Casimir inequalities for the spin-(½, 1, ½) Heisenberg three-leg ladder

Each cell n ∈ ℤ has spins aₙ, bₙ and cₙ of lengths ½, 1 and ½ (ħ = 1), and

H = Σₙ [2 (aₙ·aₙ₊₁ + bₙ·bₙ₊₁ + cₙ·cₙ₊₁) + 3 (aₙ·bₙ + bₙ·cₙ)].

Bound the ground-state energy per cell, e, in exact rationals by adding angular momenta.

Bounds and percentage ranges are rounded outwards (lower ends down, upper ends up), but a fraction's decimal after ≈ is rounded to the nearest. The gap and percentages come from the printed bounds.

Averaged over n, let x = ⟨aₙ·aₙ₊₁ + cₙ·cₙ₊₁⟩/2, y = ⟨bₙ·bₙ₊₁⟩ and z = ⟨aₙ·bₙ + bₙ·cₙ⟩/2, so that e = 4x + 2y + 6z. A block here is two groups of spins, with one coupling inside each and one between them. The pairs in a group of total length A add up to [A(A + 1) − Σs(s + 1)]/2, and groups of lengths A ≥ B have a scalar product in [−B(A + 1), AB]. A block's lowest level, averaged over its images under the lattice's symmetries, is a linear inequality on the means, and a linear program combines these.

Single bonds give x ≥ −3/4, y ≥ −2 and z ≥ −1, so e ≥ −3 − 4 − 6 = −13.

Blocks of three spins:
- a₁·(b₁ + a₂) ≥ −½×(3/2 + 1), so x + z ≥ −5/4 (the last optimum had −7/4).
- b₂·(b₁ + b₃) ≥ −1×(2 + 1), so y ≥ −3/2 (was −2).
Then e = 4(x + z) + 2y + 2z ≥ −5 − 3 − 2 = −10. An optimal point is x = −1/4, y = −3/2, z = −1.

Blocks of four spins:
- a₂·(a₁ + b₂ + a₃) ≥ −½×(2 + 1), so 2x + z ≥ −3/2.
- b₁·(a₁ + c₁ + b₂) ≥ −1×(2 + 1), so y + 2z ≥ −3 (was −7/2).
Then e = 2(2x + z) + 2(y + 2z) ≥ −3 − 6 = −9. An optimal point is x = −1/3, y = −4/3, z = −5/6. Such blocks of five or six gain nothing in x, y and z alone.

All two-group blocks of up to six among seven consecutive spins (ordered a₁, b₁, c₁, a₂, …), with 10 unknowns, stay at −9.

From above, take products of blocks in which two groups at full length are coupled to their least total spin. The projection theorem gives the moments, and a bond between blocks has their product. Periods of 1, 2 and 3 cells were searched.
- Single spins, repeated every two cells: point a₁, c₁, b₂ up and b₁, a₂, c₂ down. Then x = −1/4, y = −1 and z = −1/2, so e ≤ −6.
- Pairs: nothing lower was found.
- Up to five spins, repeated every two cells: couple b₁ + a₂ + c₂ (spin 2) with c₁ + b₂ (spin 3/2) to total spin ½, pointing down, so that, for example, ⟨b₁·b₂⟩ = −3/2, ⟨c₁·a₂⟩ = −3/8, ⟨b₁·c₁⟩ = −3/4, ⟨bᶻ₁⟩ = −1/2, ⟨aᶻ₂⟩ = −1/4, ⟨cᶻ₁⟩ = 1/6 and ⟨bᶻ₂⟩ = 1/3; point a₁ up. Then x = (−2×1/8 − 3/8 − 1/24)/4 = −1/6, y = (−3/2 − 1/6)/2 = −5/6 and z = (−1/4 − 3×3/4)/4 = −5/8, so e ≤ −73/12 ≈ −6.0833.

Numerically, weighted clusters of 11 spins certify e ≥ −8.185 (0.5 s for the best cluster tried), and a matrix-product state of bond dimension 32 certifies e ≤ −7.920 (2 s). The gap between the rational bounds −9 and −73/12 is 2.917, about 37% of |e| ≈ 7.920. By the numerical bounds, the rational lower bound's own error is 27 to 38% of that gap.

The matrix-product state has x = −0.2967, y = −1.0389 and z = −0.7760 (uncertified). Its excess over −9 is the sum of each inequality's slack times its multiplier:

inequality | slack | multiplier | product
2x + z ≥ −3/2 | 0.1306 | 2 | 0.2612
y + 2z ≥ −3 | 0.4091 | 2 | 0.8182

These products, from the rounded means, add up to 1.0794.

With coupling J on the z bonds, e = 4x + 2y + 2Jz. Other blocks then matter too:
- a₂·(a₁ + a₃) ≥ −½×(1 + 1), so x ≥ −1/2.
- b₂·(b₁ + a₂ + c₂ + b₃) ≥ −1×(3 + 1), so y + z ≥ −2.
- b₂·(b₁ + a₂ + b₃) ≥ −1×(5/2 + 1), so 2y + z ≥ −7/2.

J | optimal x, y, z | e ≥
0 to 2 | −1/2, −3/2, −1/2 | −5 − J
2 to 8 | −1/4, −1, −1 | −3 − 2J